Casimir bounds for a Heisenberg magnet in a field on a graph of eight sites and eight bonds

Site i has spin sᵢ and spin vector Sᵢ (ħ = 1). Enclose the lowest eigenvalue E₀ of
  (a) H = 3S₁·S₂ + 3S₂·S₃ + 3S₂·S₄ − S₃·S₅ − S₄·S₆ + 3S₅·S₇ + 3S₆·S₇ + 3S₇·S₈ − 3Σᵢ Sᵢᶻ, with spin 3/2 on sites 1, 2, 7 and 8; 1/2 on sites 3, 4, 5 and 6
  (b) H = S₁·S₂ + S₂·S₃ + 2S₂·S₄ + S₃·S₅ + S₄·S₆ + S₅·S₇ + 2S₆·S₇ + S₇·S₈ − 4Σᵢ Sᵢᶻ, with all spins 1

Bounds are rounded outwards (lower ones down, upper ones up). Percentages come from the rounded numbers as printed.

(a) Giving each term its own lowest eigenvalue, E₀ ≥ −62. Larger blocks can do better, and the addition of angular momenta solves some of them.

If the spins of two groups of sites add up to p ≥ q, the scalar product of their spin vectors is at least −q(p + 1). Two groups of sites whose spins add up to p and q have, at total spin S, a scalar product of at least [S(S+1) − p(p+1) − q(q+1)]/2. When a block's field μ equals one of its allowed values of S, S(S+1)/2 − μS is least there. Allowing single bonds to take shares of the field, write H as the sum of the left sides in
  −S₃·S₅ ≥ −1/4
  −S₄·S₆ ≥ −1/4
  3(−S₃ᶻ) ≥ −3/2
  3(−S₄ᶻ) ≥ −3/2
  3(−S₅ᶻ) ≥ −3/2
  3(−S₆ᶻ) ≥ −3/2
  3[S₁·S₂ − (S₁ + S₂)ᶻ] ≥ 3[(2 − 2·(15/4))/2 − 1] = −45/4
  3S₂·S₃ ≥ −3·(1/2)·(5/2) = −15/4
  3S₂·S₄ ≥ −15/4
  3S₅·S₇ ≥ −15/4
  3S₆·S₇ ≥ −15/4
  3[S₇·S₈ − (S₇ + S₈)ᶻ] ≥ −45/4
So E₀ ≥ −44.

Allowing stars (a site with some of its neighbours), write H as the sum of the left sides in
  −S₃·S₅ ≥ −1/4
  −S₄·S₆ ≥ −1/4
  (3/2)S₂·(S₁ + S₃ + S₄) ≥ −(3/2)·(3/2)·(7/2) = −63/8
  (3/2)[S₂·(S₁ + S₃ + S₄) − 2(S₁ + S₂ + S₃ + S₄)ᶻ] ≥ (3/2)[(6 − 15/4 − 35/4)/2 − 4] = −87/8
  (3/2)S₇·(S₅ + S₆ + S₈) ≥ −63/8
  (3/2)[S₇·(S₅ + S₆ + S₈) − 2(S₅ + S₆ + S₇ + S₈)ᶻ] ≥ −87/8
The shared terms add up: 3/2 + 3/2 = 3 for S₁·S₂, S₂·S₃, S₂·S₄, S₅·S₇, S₆·S₇, S₇·S₈; −(3/2)·2 = −3 for S₂ᶻ, S₁ᶻ, S₃ᶻ, S₄ᶻ, S₇ᶻ, S₅ᶻ, S₆ᶻ, S₈ᶻ. So E₀ ≥ −38.

For an upper bound, take the state with
  S₁ + S₃ + S₄ (spin 5/2) and S₂ coupled to spin 1 up, with scalar product −21/4 and ⟨S₁ᶻ⟩ = 21/20, ⟨S₂ᶻ⟩ = −3/4, ⟨S₃ᶻ⟩ = ⟨S₄ᶻ⟩ = 7/20
  S₅ + S₆ + S₈ (spin 5/2) and S₇ coupled to spin 1 up, with scalar product −21/4 and ⟨S₅ᶻ⟩ = ⟨S₆ᶻ⟩ = 7/20, ⟨S₇ᶻ⟩ = −3/4, ⟨S₈ᶻ⟩ = 21/20
In a group of sites at its largest spin p, Sᵢ acts as sᵢ/p times the group's spin, and an inner bond gives sᵢsⱼ. The moments follow from a rule: if spins p and q are coupled to total spin S with Sᶻ = S, the first has the mean z component [S(S+1) + p(p+1) − q(q+1)]/(2S + 2). A bond between separate factors of the state gives ⟨Sᵢᶻ⟩⟨Sⱼᶻ⟩. This gives ⟨H⟩ = 3·(−63/20) + 3·(−21/20) + 3·(−21/20) − (7/20)·(7/20) − (7/20)·(7/20) + 3·(−21/20) + 3·(−21/20) + 3·(−63/20) − 3·2 = −37.745.

Hence −38 ≤ E₀ ≤ −37.745, a gap of 0.68% of the trial energy's depth below the spectrum's mean (at 0). Numerically (uncertified) E₀ ≈ −37.7710, so the lower bound has 90% of the slack.

(b) Term by term, E₀ ≥ −52.

Allowing single bonds to take shares of the field, write H as the sum of the left sides in
  (1/2)(−S₃·S₅) ≥ −1/2
  3(−S₁ᶻ) ≥ −3
  3(−S₈ᶻ) ≥ −3
  S₁·S₂ − (S₁ + S₂)ᶻ ≥ (2 − 2·2)/2 − 1 = −2
  S₂·S₃ − (S₂ + S₃)ᶻ ≥ −2
  2[S₂·S₄ − (S₂ + S₄)ᶻ] ≥ 2[(2 − 2·2)/2 − 1] = −4
  (3/2)[S₃·S₅ − 2(S₃ + S₅)ᶻ] ≥ (3/2)[(6 − 2·2)/2 − 4] = −9/2
  S₄·S₆ − 2(S₄ + S₆)ᶻ ≥ (6 − 2·2)/2 − 4 = −3
  S₅·S₇ − (S₅ + S₇)ᶻ ≥ −2
  2[S₆·S₇ − (S₆ + S₇)ᶻ] ≥ −4
  S₇·S₈ − (S₇ + S₈)ᶻ ≥ −2
Here −1/2 + 3/2 = 1 for S₃·S₅; −3 − 1 = −4 for S₁ᶻ, S₈ᶻ; −1 − 1 − 2 = −4 for S₂ᶻ; −1 − (3/2)·2 = −4 for S₃ᶻ; −2 − 1·2 = −4 for S₄ᶻ; −(3/2)·2 − 1 = −4 for S₅ᶻ; −1·2 − 2 = −4 for S₆ᶻ; −1 − 2 − 1 = −4 for S₇ᶻ. So E₀ ≥ −30.

Allowing stars, write H as the sum of the left sides in
  2(−S₁ᶻ) ≥ −2
  2(−S₈ᶻ) ≥ −2
  S₂·S₄ − (S₂ + S₄)ᶻ ≥ −2
  S₃·S₅ − 2(S₃ + S₅)ᶻ ≥ −3
  S₄·S₆ − (S₄ + S₆)ᶻ ≥ −2
  S₆·S₇ − (S₆ + S₇)ᶻ ≥ −2
  (1/2)[S₂·(S₁ + S₃) − 2(S₁ + S₂ + S₃)ᶻ] ≥ (1/2)[(6 − 2 − 6)/2 − 4] = −5/2
  (1/2)[S₂·(S₁ + S₄) − 2(S₁ + S₂ + S₄)ᶻ] ≥ −5/2
  (1/2)[S₂·(S₃ + S₄) − 2(S₂ + S₃ + S₄)ᶻ] ≥ −5/2
  (1/2)[S₇·(S₅ + S₆) − 2(S₅ + S₆ + S₇)ᶻ] ≥ −5/2
  (1/2)[S₇·(S₅ + S₈) − 2(S₅ + S₇ + S₈)ᶻ] ≥ −5/2
  (1/2)[S₇·(S₆ + S₈) − 2(S₆ + S₇ + S₈)ᶻ] ≥ −5/2
Here −2 − (1/2)·2 − (1/2)·2 = −4 for S₁ᶻ, S₈ᶻ; 1 + 1/2 + 1/2 = 2 for S₂·S₄, S₆·S₇; −1 − (1/2)·2 − (1/2)·2 − (1/2)·2 = −4 for S₂ᶻ, S₇ᶻ; −1 − 1 − (1/2)·2 − (1/2)·2 = −4 for S₄ᶻ, S₆ᶻ; −1·2 − (1/2)·2 − (1/2)·2 = −4 for S₃ᶻ, S₅ᶻ; 1/2 + 1/2 = 1 for S₁·S₂, S₂·S₃, S₅·S₇, S₇·S₈. So E₀ ≥ −28.

For an upper bound, take the state with
  S₁ + S₃ + S₄ (spin 3) and S₂ coupled to spin 2 up, with scalar product −4 and ⟨S₁ᶻ⟩ = ⟨S₃ᶻ⟩ = ⟨S₄ᶻ⟩ = 8/9, ⟨S₂ᶻ⟩ = −2/3
  S₅ + S₆ + S₈ (spin 3) and S₇ coupled to spin 2 up, with scalar product −4 and ⟨S₅ᶻ⟩ = ⟨S₆ᶻ⟩ = ⟨S₈ᶻ⟩ = 8/9, ⟨S₇ᶻ⟩ = −2/3
This gives ⟨H⟩ = −4/3 − 4/3 + 2·(−4/3) + (8/9)·(8/9) + (8/9)·(8/9) − 4/3 + 2·(−4/3) − 4/3 − 4·4 = −2032/81 ≤ −25.0864.

Hence −28 ≤ E₀ ≤ −25.0864, a gap of 12% of the trial energy's depth below the spectrum's mean (at 0). Numerically E₀ ≈ −26.2123, so the lower bound has 61% of the slack.